Frustrating spins 5/2 on a sawtooth ring of 3 triangles

All 6 sites have spin s = 5/2. H = Σ J Sᵢ·Sⱼ over 9 bonds:
J = 1 on 1–2, 1–5, 1–6, 2–3, 3–4, 3–5
J = x on 1–3, 4–5, 5–6
As x rises from 0, bound the first point x* at which the ground state's total spin changes.

Bounds are rounded outwards (lower ones down, upper ones up), and the intercepts and slopes of the states' lines are rounded up. Percentages come from the printed bounds.

Write H = A + xB. For x ≤ 0, Lieb–Mattis applies to the sublattices {1,3} and {2,4,5,6}, of spins 2×5/2 = 5 and 4×5/2 = 10, so S = 5. Let E be the lowest energy with S = 5, and F that of the other 15 sectors. Certified diagonalization (0.8 s) gives, at x = 0:
S | multiplets | energy ≥ | slope ⟨B⟩ ≤
1 | 315 | −34.422 | 6.606
2 | 475 | −36.517 | 9.363
3 | 575 | −38.493 | 12.195
4 | 609 | −40.373 | 15.098
5 | 581 | −42.168 | 18.060
6 | 505 | −37.793 | 18.024
7 | 405 | −32.675 | 17.961
8 | 300 | −26.799 | 17.894
The 8 sectors left out have energy ≥ −32.165.

Split B into solvable pieces, with S(…) summing spins:
  S₅·S(4,6) ≥ −(5/2)×(5 + 1) = −15
  S₁·S₃ ≥ −(5/2)×(5/2 + 1) = −8.75
So B ≥ −15 − 8.75 = −23.75. By Weyl, F ≥ −40.373 − 23.75x while E's state at x = 0 gives E ≤ −42.167 + 18.06x, so x* ≥ 1.794/41.81 ≥ 0.0429.

E and F are concave, so they lie above their chords and below their states' lines ⟨A⟩ + x⟨B⟩. The spin holds while one of E's lines is under F's chords, and has changed once one of F's lines is under E's chords. A coarse scan first finds the spin changed at x = 1, so start there.
x = 1: E ≥ −28.91 with line −19.223 − 9.686x, and F ≥ −34.209 (S = 0) with line −22.805 − 11.402x.
  −42.167 + 18.06x minus F's chord is −1.794 at 0 and 10.102 at 1, so x* ≥ 1×1.794/11.896 ≥ 0.15.
  −22.805 − 11.402x minus E's chord is 19.363 at 0 and −5.297 at 1, so x* ≤ 1×19.363/24.66 ≤ 0.79.
x = 0.5: E ≥ −33.391 with line −41.726 + 16.673x, and F ≥ −33.23 (S = 4) with line −37.874 + 9.29x.
  [0, 0.5] is safe: at worst, at 0.5, −33.389 < −33.230.
  −41.726 + 16.673x minus F's chord is −0.1595 at 0.5 and 9.156 at 1, so x* ≥ 0.5 + 0.5×0.1595/9.3155 ≥ 0.50.
  −22.805 − 11.402x minus E's chord is 4.885 at 0.5 and −5.297 at 1, so x* ≤ 0.5 + 0.5×4.885/10.182 ≤ 0.74.
x = 0.6: E ≥ −31.76 with line −41.288 + 15.883x, and F ≥ −32.344 (S = 3) with line −34.926 + 4.305x.
  −41.726 + 16.673x minus F's chord is −0.1595 at 0.5 and 0.6218 at 0.6, so x* ≥ 0.5 + 0.1×0.1595/0.7813 ≥ 0.5204.
  −37.874 + 9.29x minus E's chord is 0.162 at 0.5 and −0.54 at 0.6, so x* ≤ 0.5 + 0.1×0.162/0.702 ≤ 0.5231.
x = 0.522: E ≥ −33.025 with line −41.6536 + 16.5301x, and F ≥ −33.0272 (S = 4) with line −37.7994 + 9.1423x.
  −41.6536 + 16.5301x minus F's chord is −0.15855 at 0.5 and 0.0023122 at 0.522, so x* ≥ 0.5 + 0.022×0.15855/0.1608622 ≥ 0.5216.
  −37.7994 + 9.1423x minus E's chord is 0.16275 at 0.5 and −0.0021194 at 0.522, so x* ≤ 0.5 + 0.022×0.16275/0.1648694 ≤ 0.5218.

So 0.5216 ≤ x* ≤ 0.5218. The width is 0.038% of the lower end, and Weyl's bound reached 8.2% of that end. To first order in x, S = 4 would cross at (−40.373 + 42.168)/(18.06 − 15.098) ≈ 0.606. Classical spins start to cant near 0.500. Further diagonalization finds a ground state with S = 4 at x = 0.523; S = 0 at x = 1 and 1.5; S = 3 at x = 2; S = 4 at x = 3; S = 0 at x = 5 and 10.